Building Bazley's bound for ¹A₁, ³A₁ and ³B₁ in Li₂⁴⁺ beside two charges −1 (centred triangle, R = 0.8 bohr)

Two electrons move in the continuum around fixed point charges: Li(2), X(1) and X(2) form an equilateral triangle, at a distance R from Li(1) at its centre, where R = 0.8. In atomic units Ĥ = h₁ + h₂ + 1/r₁₂, with h = −∇²/2 − 3/r_Li(1) − 3/r_Li(2) + 1/r_X(1) + 1/r_X(2). Energies omit the Coulomb energy among the centres, −2·3/0.8 + 9/0.8 − 2·3/1.386 + 1/1.386 ≈ 0.142. The point group is C2v, with Li(1) at (0, 0, −0.20), Li(2) at (0, 0, 0.60), X(1) at (0, 0.69, −0.60) and X(2) at (0, −0.69, −0.60). In each of the sectors ¹A₁ (totally symmetric), ³A₁ and ³B₁ (transforming like x), the levels are E₀ ≤ E₁ ≤ …, with each multiplet counted once. Which configurations carry the lower bound on E₀?

Bounds are rounded outwards (lower ones down, upper ones up). Gaps and percentages come from the printed numbers.

The states of h below −0.45 are counted by the eigenvalues above 1 of its Birman–Schwinger kernel. Expanding that in 2024 Sturmians, with a bound on the rest, shows that eigenvalue number 31 is at most 0.957, so there are only 30: 13×a₁ + 7×b₁ + 7×b₂ + 3×a₂. Gaussian orbitals |i⟩ approximate those, and 3×a₁ + 2×b₁ + 2×b₂ more, marked °, allow for correlation. Bounds on their residuals prove h ≥ Σ eᵢ|i⟩⟨i| − 0.45(1 − P), where P projects on all 37. These are the main ones used below, with their radius about the centre of |charge|, their mean inverse distance from each kind of centre (which shows where they sit) and their e:

orbital | √⟨r²⟩ | ⟨1/r_Li(1)⟩ | ⟨1/r_Li(2)⟩ | ⟨1/r_X(1)⟩ | e
1a₁ | 0.652 | 1.97 | 2.65 | 0.88 | −7.284
2a₁ | 0.784 | 2.44 | 1.88 | 1.00 | −4.197
1b₁ | 1.32 | 0.93 | 1.04 | 0.67 | −2.267
3a₁ | 1.9 | 0.64 | 0.92 | 0.52 | −1.878
4a₁ | 2.4 | 0.65 | 0.58 | 0.48 | −1.239
2b₁ | 2.9 | 0.49 | 0.50 | 0.41 | −0.999
3b₁ | 3.0 | 0.44 | 0.46 | 0.41 | −0.914
7a₁ | 3.9 | 0.34 | 0.42 | 0.31 | −0.852
4b₁ | 5.5 | 0.27 | 0.27 | 0.24 | −0.548
5b₁ | 5.6 | 0.25 | 0.25 | 0.24 | −0.511
13a₁ | 6.6 | 0.20 | 0.24 | 0.19 | −0.485
14a₁° | 1.8 | 2.95 | 1.22 | 0.83 | 0.149
8b₁° | 2.1 | 1.36 | 1.23 | 0.74 | 0.207
15a₁° | 2.1 | 1.16 | 2.15 | 0.68 | 0.434
16a₁° | 1.2 | 1.67 | 3.25 | 0.90 | 1.090

Without repulsion a configuration has its bare energy, the sum of its e. A state with an electron outside P is only known to lie above −7.284 − 0.45 = −7.734, a ceiling on every bound from these orbitals. Bazley's projection restores part of the repulsion: by Cauchy–Schwarz, 1/r₁₂ is at least the operator that is (Q r₁₂ Q)⁻¹ on a set Q of configurations and 0 elsewhere, so that replacement lowers every level. A bound is set either by an eigenvalue of the matrix inside Q or by something left outside. Q starts from the lowest configuration. Each later step adds the lowest one outside if that holds the bound down, and otherwise the one that gains most at that step. The first few give a certificate: with their bare energies D on a diagonal and a rounded matrix M ≥ Q r₁₂ Q, completing squares in D + M⁻¹ − x leaves as many negative ones as there are eigenvalues below x. That is done with the exact M⁻¹ and shown rounded, without terms under 0.0005, and rounding M and x can leave it a little below the table's row for the same configurations. The conclusions use each table's last row, and not these short certificates.

¹A₁ has 16·17/2 (a₁⊗a₁) + 9·10/2 (b₁⊗b₁) + 9·10/2 (b₂⊗b₂) + 3·4/2 (a₂⊗a₂) = 232 configurations. From above, 256 correlated Gaussians give −12.8446, which leaves 1.7234 to recover from bare (1a₁)².

added to Q | its bare energy | bound set by | E₀ ≥ | recovered
(1a₁)² | −7.284 − 7.284 = −14.568 | Q's matrix | −13.185 | 80.2%
(2a₁)² | −4.197 − 4.197 = −8.394 | Q's matrix | −13.137 | 83.0%
1a₁ 3a₁ | −7.284 − 1.878 = −9.162 | Q's matrix | −13.111 | 84.5%
1a₁ 15a₁° | −7.284 + 0.434 = −6.850 | Q's matrix | −13.078 | 86.5%
1a₁ 7a₁ | −7.284 − 0.852 = −8.136 | Q's matrix | −13.064 | 87.3%
1a₁ 13a₁ | −7.284 − 0.485 = −7.769 | Q's matrix | −13.050 | 88.1%
2a₁ 16a₁° | −4.197 + 1.090 = −3.107 | Q's matrix | −13.041 | 88.6%
all 232 |  | Q's matrix | −12.953 | 93.7%

For the first three, with x = −13.114:

rows of M | rows of M⁻¹, to four decimals | diagonal of D + M⁻¹ − x
0.724  −0.169  −0.168 | 1.4694  0.2470  0.1313 | 0.0154
−0.169  0.960  0.085 | 0.2470  1.0878  −0.0296 | 5.8078
−0.168  0.085  1.720 | 0.1313  −0.0296  0.5957 | 4.5477

The quadratic form is about 5.808(v₂ + 0.043v₁ − 0.005v₃)² + 4.548(v₃ + 0.029v₁)² + 0.0010v₁². Outside Q nothing is below 1a₁ 2a₁ at −11.481, so E₀ ≥ −13.114, against the table's −13.111.

³A₁ has 16·15/2 (a₁⊗a₁) + 9·8/2 (b₁⊗b₁) + 9·8/2 (b₂⊗b₂) + 3·2/2 (a₂⊗a₂) = 195 configurations. From above, 256 correlated Gaussians give −10.3979, which leaves 1.0831 to recover from bare 1a₁ 2a₁.

added to Q | its bare energy | bound set by | E₀ ≥ | recovered
1a₁ 2a₁ | −7.284 − 4.197 = −11.481 | Q's matrix | −10.521 | 88.6%
2a₁ 15a₁° | −4.197 + 0.434 = −3.763 | Q's matrix | −10.509 | 89.7%
2a₁ 3a₁ | −4.197 − 1.878 = −6.075 | Q's matrix | −10.494 | 91.1%
1a₁ 16a₁° | −7.284 + 1.090 = −6.194 | Q's matrix | −10.487 | 91.8%
2a₁ 16a₁° | −4.197 + 1.090 = −3.107 | Q's matrix | −10.480 | 92.4%
1a₁ 4a₁ | −7.284 − 1.239 = −8.523 | Q's matrix | −10.475 | 92.9%
1a₁ 14a₁° | −7.284 + 0.149 = −7.135 | Q's matrix | −10.471 | 93.3%
all 195 |  | Q's matrix | −10.425 | 97.5%

For the first three, with x = −10.496:

rows of M | rows of M⁻¹, to four decimals | diagonal of D + M⁻¹ − x
1.042  −0.150  −0.160 | 0.9894  0.1042  0.0960 | 0.0044
−0.150  1.620  −0.213 | 0.1042  0.6376  0.0811 | 7.3706
−0.160  −0.213  1.880 | 0.0960  0.0811  0.5493 | 4.9703

The quadratic form is about 7.371(v₂ + 0.014v₁ + 0.011v₃)² + 4.969(v₃ + 0.019v₁)² + 0.0012v₁². Outside Q nothing is below 1a₁ 3a₁ at −9.162, so E₀ ≥ −10.496, against the table's −10.494.

³B₁ has 16·9 (a₁⊗b₁) + 9·3 (b₂⊗a₂) = 171 configurations. From above, 256 correlated Gaussians give −8.7047, which leaves 0.8463 to recover from bare 1a₁ 1b₁.

added to Q | its bare energy | bound set by | E₀ ≥ | recovered
1a₁ 1b₁ | −7.284 − 2.267 = −9.551 | Q's matrix | −8.798 | 89.0%
1a₁ 3b₁ | −7.284 − 0.914 = −8.198 | Q's matrix | −8.790 | 89.9%
1a₁ 8b₁° | −7.284 + 0.207 = −7.077 | Q's matrix | −8.781 | 91.0%
1a₁ 2b₁ | −7.284 − 0.999 = −8.283 | Q's matrix | −8.773 | 91.9%
1b₁ 3a₁ | −2.267 − 1.878 = −4.145 | Q's matrix | −8.766 | 92.8%
1a₁ 5b₁ | −7.284 − 0.511 = −7.795 | Q's matrix | −8.762 | 93.2%
1a₁ 4b₁ | −7.284 − 0.548 = −7.832 | Q's matrix | −8.758 | 93.7%
all 171 |  | Q's matrix | −8.725 | 97.6%

For the first three, with x = −8.782:

rows of M | rows of M⁻¹, to four decimals | diagonal of D + M⁻¹ − x
1.329  −0.252  −0.171 | 0.7794  0.0768  0.0964 | 0.0104
−0.252  2.859  −0.240 | 0.0768  0.3619  0.0636 | 0.9459
−0.171  −0.240  1.573 | 0.0964  0.0636  0.6559 | 2.3609

The quadratic form is about 2.361(v₃ + 0.041v₁ + 0.027v₂)² + 0.944(v₂ + 0.079v₁)² + 0.0006v₁². Outside Q nothing is below 1a₁ 2b₁ at −8.283, so E₀ ≥ −8.782, against the table's −8.781.

Taking out of the full Q every configuration with an orbital of one symmetry lowers the bounds by:

orbitals | ¹A₁ | ³A₁ | ³B₁
a₁ | 1.615 (to bare (1a₁)²) | 1.056 (to bare 1a₁ 2a₁) | 0.826 (to bare 1a₁ 1b₁)
b₁ | 0.020 | 0.004 | 0.826 (to bare 1a₁ 1b₁)
b₂ | 0.022 | 0.004 | 0.001
a₂ | under 0.001 | under 0.001 | 0.001

The full bounds took 28 s. In the vector that attains each (uncertified), the slack comes from the projected repulsion and from replacing h by e. Those two parts reach from the unrounded bound up to that vector's own true energy, and so need not add up to the gap to the Gaussians' upper bound. That gap is also given relative to the ionization energy (the ion's ground energy, from a separate trial function, less this level's upper bound: −7.281 + 12.844 = 5.563 for ¹A₁, −7.281 + 10.397 = 3.116 for ³A₁, −7.281 + 8.704 = 1.423 for ³B₁).

sector | leading weights | true − projected repulsion | ⟨h₁ + h₂⟩ − bare | gap
¹A₁ | (1a₁)² 0.989, (2a₁)² 0.0031, 1a₁ 3a₁ 0.0029 | 1.6567 − 1.5505 = 0.1062 | 0.0128 | 0.1084 (1.9%)
³A₁ | 1a₁ 2a₁ 0.995, 1a₁ 4a₁ 0.00089 | 1.0540 − 1.0352 = 0.0188 | 0.0133 | 0.0271 (0.87%)
³B₁ | 1a₁ 1b₁ 0.970, 1a₁ 2b₁ 0.011, 1a₁ 3b₁ 0.010 | 0.7942 − 0.7782 = 0.0160 | 0.0127 | 0.0203 (1.4%)